Weighted Anderson clusters for the spin-½ Heisenberg double comb

Each cell n ∈ ℤ has spins aₙ, bₙ and cₙ of length ½ (ħ = 1), and

H = Σₙ [bₙ·bₙ₊₁ − 0.25 (aₙ·bₙ + bₙ·cₙ)].

Bound the ground-state energy per cell, e, by sharing each coupling among its copies in a finite cluster, equally and then optimally.

Gaps and percentage ranges come from the printed, rounded bounds, and the ranges are rounded outwards (lower ends down, upper ends up).

If the translates of K add up to H, then e is at least K's lowest level. All bounds are verified and rounded outwards. On the consecutive sites b₁, c₁, a₂, b₂ (written b₁…b₂), equal shares give

K = b₁·b₂ − (1/4) (a₂·b₂ + b₁·c₁).

For total spin 0, with b₁ + c₁ of length 0 or 1, the matrix is [[3/8, √3/4], [√3/4, −5/8]]. The sectors of K begin at −(1 + 2√7)/8 ≈ −0.7864 for total spin 0 (2 multiplets), −0.765 for 1 (3) and 0.125 for 2 (1). So e ≥ −0.787.

On b₁…b₄, equal shares give

K = (1/3) (b₁·b₂ + b₂·b₃ + b₃·b₄) − (1/12) (a₂·b₂ + a₃·b₃ + a₄·b₄ + b₁·c₁ + b₂·c₂ + b₃·c₃).

The lowest sectors of K begin at −0.588 for total spin 0 (42 multiplets), −0.583 for 1 (90), −0.573 for 2 (75) and −0.557 for 3 (35). So e ≥ −0.588.

The lowest multiplet has ⟨b₁·b₂⟩ = −0.62, ⟨b₂·b₃⟩ = −0.28 and ⟨b₃·b₄⟩ = −0.62; ⟨a₂·b₂⟩ = 0.161, ⟨a₃·b₃⟩ = 0.161 and ⟨a₄·b₄⟩ = 0.170; ⟨b₁·c₁⟩ = 0.170, ⟨b₂·c₂⟩ = 0.161 and ⟨b₃·c₃⟩ = 0.161. To first order, moving part of a positive coupling to a copy with a higher mean, or of a negative coupling to a copy with a lower mean, raises the level. Optimizing and rounding gives

K = 0.26 b₁·b₂ + 0.48 b₂·b₃ + 0.26 b₃·b₄ − 0.12 a₂·b₂ − 0.11 a₃·b₃ − 0.02 a₄·b₄ − 0.02 b₁·c₁ − 0.11 b₂·c₂ − 0.12 b₃·c₃.

The lowest sectors of K begin at −0.562 for total spin 0, −0.559 for 1, −0.549 for 2 and −0.526 for 3. So e ≥ −0.562.

Matrix-product states of bond dimension χ give e ≤ −0.512 (χ = 2), −0.517 (χ = 4), −0.519 (χ = 8) and −0.520 (χ = 48). For 13 of the 28 clusters tried, picked by their results, the table has the lower bound with equal shares, that level's total spin, and the bound with optimized shares. A gap is the distance to −0.520 as a fraction of |e| ≈ 0.520.

cluster | spins | states | equal shares | total spin | gap | optimized | gap | time
b₁…b₂ | 4 | 16 | −0.787 | 0 | 51% | −0.787 | 51% | 0.01 s
a₁…b₂ | 5 | 32 | −0.779 | ½ | 50% | −0.778 | 50% | 0.02 s
a₁…c₂ | 6 | 64 | −0.778 | 0 | 50% | −0.778 | 50% | 0.02 s
b₁…b₃ | 7 | 128 | −0.591 | ½ | 14% | −0.591 | 14% | 0.03 s
a₁…b₃ | 8 | 256 | −0.589 | 1 | 13% | −0.588 | 13% | 0.08 s
a₁…c₃ | 9 | 512 | −0.587 | 3/2 | 13% | −0.586 | 13% | 0.2 s
b₁…b₄ | 10 | 1024 | −0.588 | 0 | 13% | −0.562 | 8.1% | 0.4 s
a₁…b₄ | 11 | 2048 | −0.587 | ½ | 13% | −0.561 | 7.9% | 0.7 s
b₁…c₄ | 11 | 2048 | −0.587 | ½ | 13% | −0.561 | 7.9% | 0.8 s
c₁…a₅ | 11 | 2048 | −0.587 | degenerate | 13% | −0.586 | 13% | 0.7 s
a₁…c₄ | 12 | 4096 | −0.586 | 0 | 13% | −0.561 | 7.9% | 2 s
b₁…b₅ | 13 | 8192 | −0.562 | ½ | 8.1% | −0.544 | 4.6% | 4 s
a₁…b₅ | 14 | 16384 | −0.561 | 1 | 7.9% | −0.543 | 4.4% | 6 s

So −0.543 ≤ e ≤ −0.520. The lower bound comes from the row a₁…b₅, whose shares are listed below. The cluster c₁…a₅, which cuts b₁·b₂, b₁·c₁ on the left and b₄·b₅, a₅·b₅ on the right, leaves an optimized gap of 0.066, which is 1.6 times the 0.041 of a₁…b₄, which cuts b₀·b₁ on the left and b₄·b₅, b₄·c₄ on the right. On a₁…b₄ optimizing gains 0.026. With the rest kept equal, reweighting bₙ·bₙ₊₁ alone recovers 88% of the unrounded gain; aₙ·bₙ and bₙ·cₙ alone, 2% (separate gains need not add up).

On a₁…b₅, the rounded shares below, listed from left to right, prove e ≥ −0.543. At the optimum, some state of the lowest level gives all copies of a term one mean. The means are uncertified.

term | copies' means at equal shares | new shares | common mean at the optimum | trial state
bₙ·bₙ₊₁ | −0.54, −0.39, −0.37, −0.57 | 0.15, 0.35, 0.36, 0.14 | −0.446 | −0.424
aₙ·bₙ | 0.19, 0.18, 0.19, 0.17, 0.18 | −0.01, −0.03, −0.17, −0.03, −0.01 | 0.192 | 0.193
bₙ·cₙ | 0.19, 0.18, 0.19, 0.18 | −0.01, −0.03, −0.18, −0.03 | 0.193 | 0.193

The classical energy is −0.375, so fluctuations deepen it by 38.6 to 44.8%. Linear spin-wave theory gives −0.5008, above [−0.543, −0.520].

With coupling J on aₙ·bₙ and bₙ·cₙ, the cluster b₁…b₄ has these rounded best shares. The upper bounds use χ ≤ 16.

J | equal-share bound | shares of bₙ·bₙ₊₁ | aₙ·bₙ | bₙ·cₙ | e ≥ | e ≤
−0.125 | −0.554 | 0.25, 0.5, 0.25 | −0.05, −0.075, 0 | 0, −0.075, −0.05 | −0.522 | −0.474
−0.375 | −0.633 | 0.25, 0.5, 0.25 | −0.15, −0.175, −0.05 | −0.05, −0.175, −0.15 | −0.612 | −0.570
−0.5 | −0.684 | 0.25, 0.5, 0.25 | −0.2, −0.25, −0.05 | −0.05, −0.25, −0.2 | −0.666 | −0.623
−0.75 | −0.794 | 0.25, 0.5, 0.25 | −0.3, −0.35, −0.1 | −0.1, −0.3, −0.35 | −0.779 | −0.736